Temple and Schur bounds for Cu₃Ni₂ as an edge-capped cubane

Sites 1, 2 are Ni²⁺ (s = 1); sites 3, 4, 5 are Cu²⁺ (s = 1/2). H = Σ J Sᵢ·Sⱼ over 8 bonds (model values, cm⁻¹):
J = 70 on 2–4
J = 60 on 1–3, 2–3
J = 50 on 1–4
J = 20 on 1–5, 2–5, 3–4
J = 8 on 1–2
Bound E(S), the lowest energy of total spin S, and find the ground state's spin.

Bounds are rounded outwards (lower ones down, upper ones up), and the squared elements w and the terms of Schur's sum are rounded up. Errors and differences come from the printed numbers.

With S(…) summing spins, H is H₀ = 8 S₁·S₂ + 20 S₃·S₄ + 60 S(1,2)·S(3,4) + 20 S(1,2,3,4)·S₅ plus V = −10 S₁·S₄ + 10 S₂·S₄ − 20 S₃·S₅ − 20 S₄·S₅. If S(1,2), S(3,4) and S(1,2,3,4) have spins a, b and c, H₀ has Kambe's levels ε = −26 a(a+1) − 20 b(b+1) + 20 c(c+1) + 10 S(S+1) − 38.5. Piece by piece,
  −10 S₁·S₄ ≥ −10×1×(1/2) = −5
  10 S₂·S₄ ≥ −10×(1/2)×(1 + 1) = −10
  −20 S₃·S₅ ≥ −20×(1/2)×(1/2) = −5
  −20 S₄·S₅ ≥ −20×(1/2)×(1/2) = −5
So V ≥ −5 − 10 − 5 − 5 = −25.

By Weyl, a sector's nth level is at least its nth ε − 25; ρ is this bound for n = 2. Its first Kambe state has ⟨H⟩ = η ≥ E, where each bond of V adds J × projection factors × the dot product of the groups it joins. V's squared elements w to other states follow from 6j symbols, and only nonzero ones are listed. Temple gives E ≥ η − Σw/(ρ − η) if η < ρ. The Schur complement gives E ≥ L if L < ρ and Σ w/(ε − 25 − L) ≤ η − L.

S = 1/2, 6 multiplets: (a, b, c) = (2, 1, 1) at ε = −187, (1, 1, 0) at −123, (1, 1, 1) at −83, (1, 0, 1) at −43, …
  η = −187 − 10×(1/2)×(1/2)×(−3) + 10×(1/2)×(1/2)×(−3) − 20×(−1/4)×(−1) − 20×(−1/4)×(−1) = −197, and ρ = −148.
  To (1, 1, 1) at −83: w = (−10 − 10)²×5/48 < 41.667
  To (1, 0, 1) at −43: w = (−10 − 10)²×5/24 < 83.334
  Temple: E ≥ −197 − 125.001/49 ≥ −199.552.
  Schur: L = −198.103 works, as 41.667/90.103 + 83.334/130.103 ≤ 0.46244 + 0.64053 = 1.10297 ≤ 1.103.

S = 3/2, 7 multiplets: (a, b, c) = (2, 1, 1) at ε = −157, (2, 1, 2) at −77, (1, 1, 1) at −53, (2, 0, 2) at −37, …
  η = −157 − 10×(1/2)×(1/2)×(−3) + 10×(1/2)×(1/2)×(−3) − 20×(−1/4)×(1/2) − 20×(−1/4)×(1/2) = −152, and ρ = −102.
  To (2, 1, 2) at −77: w = (−20 − 20)²×9/64 = 225
  To (1, 1, 1) at −53: w = (−10 − 10)²×5/48 < 41.67
  To (1, 0, 1) at −13: w = (−10 − 10)²×5/24 < 83.34
  Temple: E ≥ −152 − 350.01/50 ≥ −159.001.
  Schur: L = −157.294 works, as 225/55.294 + 41.67/79.294 + 83.34/119.294 ≤ 4.0692 + 0.5256 + 0.6987 = 5.2935 ≤ 5.294.

Diagonalization certifies −197.87922 ≤ E(1/2) ≤ −197.87921. Errors from that upper end, relative to η − E ≈ −197 + 197.87921 = 0.87921, with Schur and Ritz keeping the lowest Kambe states exactly:
  Weyl: ≥ −212 (1606%)
  Temple: ≥ −199.552 (190%)
  1 state: ≥ −198.103 (25%), ≤ −197 (100%)
  2 states: ≥ −198.118 (27%), ≤ −197.000 (100%)
  3 states: ≥ −197.985 (12%), ≤ −197.342 (61%)
  4 states: ≥ −197.87927 (<0.01%), ≤ −197.87900 (0.024%)
Schur's bound holds at every size, but need not rise with it.
Second-order perturbation theory, −197 − 41.667/104 − 83.334/144 ≈ −197.979, is too low by 11% of η − E.

For other spins Weyl gives E(5/2) ≥ −52 from (2, 1, 2), E(7/2) ≥ 138 from (2, 1, 3). So S = 1/2 is lowest, by between −157.294 + 197.87921 = 40.58521 and −152 + 197.87922 = 45.87922 cm⁻¹.